Freezing one spin at a time: a lower bound for acepentalene in the Hubbard model

The molecule is C₁₀H₆, with the SMILES C1=CC2=C3C1=CC=C3C=C2. Its 10 carbons, numbered in that order, have one π orbital each, and the 12 bonds are 1–2–…–10, 1–5, 3–10 and 4–8. The Hamiltonian is H = −t Σ hᵢⱼ + U Σ nᵢ↑nᵢ↓, where hᵢⱼ = Σσ (c†ᵢσ cⱼσ + h.c.) hops along a bond. Here t = 1 and U = 1, so energies are in units of t.

We bound E₀, the lowest energy of this finite lattice model with 10 π electrons, from below using only 10×10 matrices.

Bounds are rounded outwards (lower ones down, upper ones up), unless marked “about”. Gaps and percentages come from the printed numbers.

The Hückel levels are −2.5141, −1.5321 (twice), −0.5720, −0.3473 (twice), 1, 1.8794 (twice) and 2.0861, so 10 free electrons leave an open shell, with two in the two orbitals at −0.3473. Minimizing the one-body part and the interaction separately gives about −13.00. From above, the best determinant found, with Sᶻ = 1, gives −10.590 and a Lanczos vector of spin 1 over 63,504 determinants gives E₀ ≤ −10.729, a correlation energy of 0.139.

Every multiplet has a state with five electrons of each spin. Write H = H↑ + H↓, where H↑ has the up spins' one-body terms and half of the interaction. The down electrons don't move in H↑ (a Falicov–Kimball model), so its minimum is found by freezing them on five atoms, raising those by 0.5, and filling the lowest five levels. H↓ has the same minimum. There are 252 patterns, in 48 symmetry classes, and all were bounded in interval arithmetic in <0.01 s. These are the lowest eight and the highest two. A bond is cut if just one of its ends holds a frozen electron.

frozen on | equivalent patterns | bonds cut | moving electrons there | energy ≥
{1, 3, 5, 7, 9} | 6 | 10 | 1.76 | −5.5337
{1, 3, 6, 7, 9} | 3 | 9 | 1.78 | −5.5321
{1, 3, 5, 6, 9} | 6 | 8 | 1.87 | −5.4906
{1, 3, 4, 6, 9} | 6 | 10 | 1.82 | −5.4828
{2, 3, 5, 7, 8} | 3 | 9 | 1.85 | −5.4804
{1, 2, 3, 7, 9} | 6 | 7 | 1.96 | −5.4667
{1, 2, 3, 6, 9} | 6 | 7 | 1.95 | −5.4643
{2, 3, 6, 7, 9} | 6 | 7 | 1.90 | −5.4625
{1, 2, 3, 4, 7} | 6 | 6 | 2.00 | −5.3370
{1, 2, 3, 4, 5} | 3 | 3 | 2.10 | −5.3171

With {1, 3, 5, 7, 9} frozen, the filled levels are −2.297, −1.312, −1.241, −0.472 and −0.212, and the next is 0.096. No pattern cuts more than its 10 bonds. Before rounding, the filled levels add up to the table's first energy, so E₀ ≥ 2×(−5.5337) = −11.0674. That closes 85% of the distance from −13.00 to the upper bound and leaves 243% of the correlation energy.

Nothing yet makes the frozen and the moving electrons share one density, as the two spins do at Sᶻ = 0 in any multiplet. Adding Σ wᵢ(nᵢ↑ − nᵢ↓) to H↑ and subtracting it from H↓ leaves H unchanged, and keeps the halves mirror images. A moving electron now pays wᵢ and a frozen one −wᵢ. The table gives mean densities per spin and atom for the pattern above, each rounded on its own, and tuned values of w, with w₁ = 0.

equivalent atoms | frozen | moving | trial state | w
1, 2, 6, 7, 9, 10 | 1/2 | 0.49 | 0.48 | 0
3, 5, 8 | 2/3 | 0.47 | 0.49 | 0.02
4 | 0 | 0.68 | 0.61 | 0.06

lowest patterns now | bonds cut | filled levels' sum ≥ | Σw over the pattern | energy ≥
{1, 3, 5, 7, 9} | 10 | −5.4655 | 0.04 | −5.5055
{1, 3, 4, 6, 9} | 10 | −5.4212 | 0.08 | −5.5012
{2, 3, 4, 5, 7} | 7 | −5.3952 | 0.1 | −5.4952
{1, 3, 6, 7, 9} | 9 | −5.4616 | 0.02 | −5.4816
{2, 3, 5, 7, 8} | 9 | −5.4149 | 0.06 | −5.4749
{1, 3, 5, 6, 9} | 8 | −5.4232 | 0.04 | −5.4632

So E₀ ≥ 2×(−5.5055) = −11.0110, and the gap shrinks by 17%, to 203% of the correlation energy. For other U and electron numbers N the same steps give:

U | N | a lowest pattern at w = 0 | bonds cut | E₀ ≥ | with tuned w | E₀ ≤ (determinant)
−4 | 10 | {1, 3, 4, 6, 9} | 10 | −27.073 | −27.028 | −24.883
0.5 | 10 | {1, 3, 6, 7, 9} | 9 | −11.991 | −11.949 | −11.791
2 | 10 | {1, 3, 5, 7, 9} | 10 | −9.464 | −9.399 | −8.237
4 | 10 | {1, 3, 5, 7, 9} | 10 | −7.073 | −7.025 | −4.847
8 | 10 | {1, 3, 5, 7, 9} | 10 | −4.423 | −4.407 | −2.483
16 | 10 | {1, 3, 5, 7, 9} | 10 | −2.413 | −2.413 | −1.248
1 | 8 | {1, 2, 7, 9} | 6 | −11.081 | −10.965 | −10.648
1 | 12 | {1, 3, 5, 6, 8, 9} | 9 | −10.266 | −10.253 | −10.088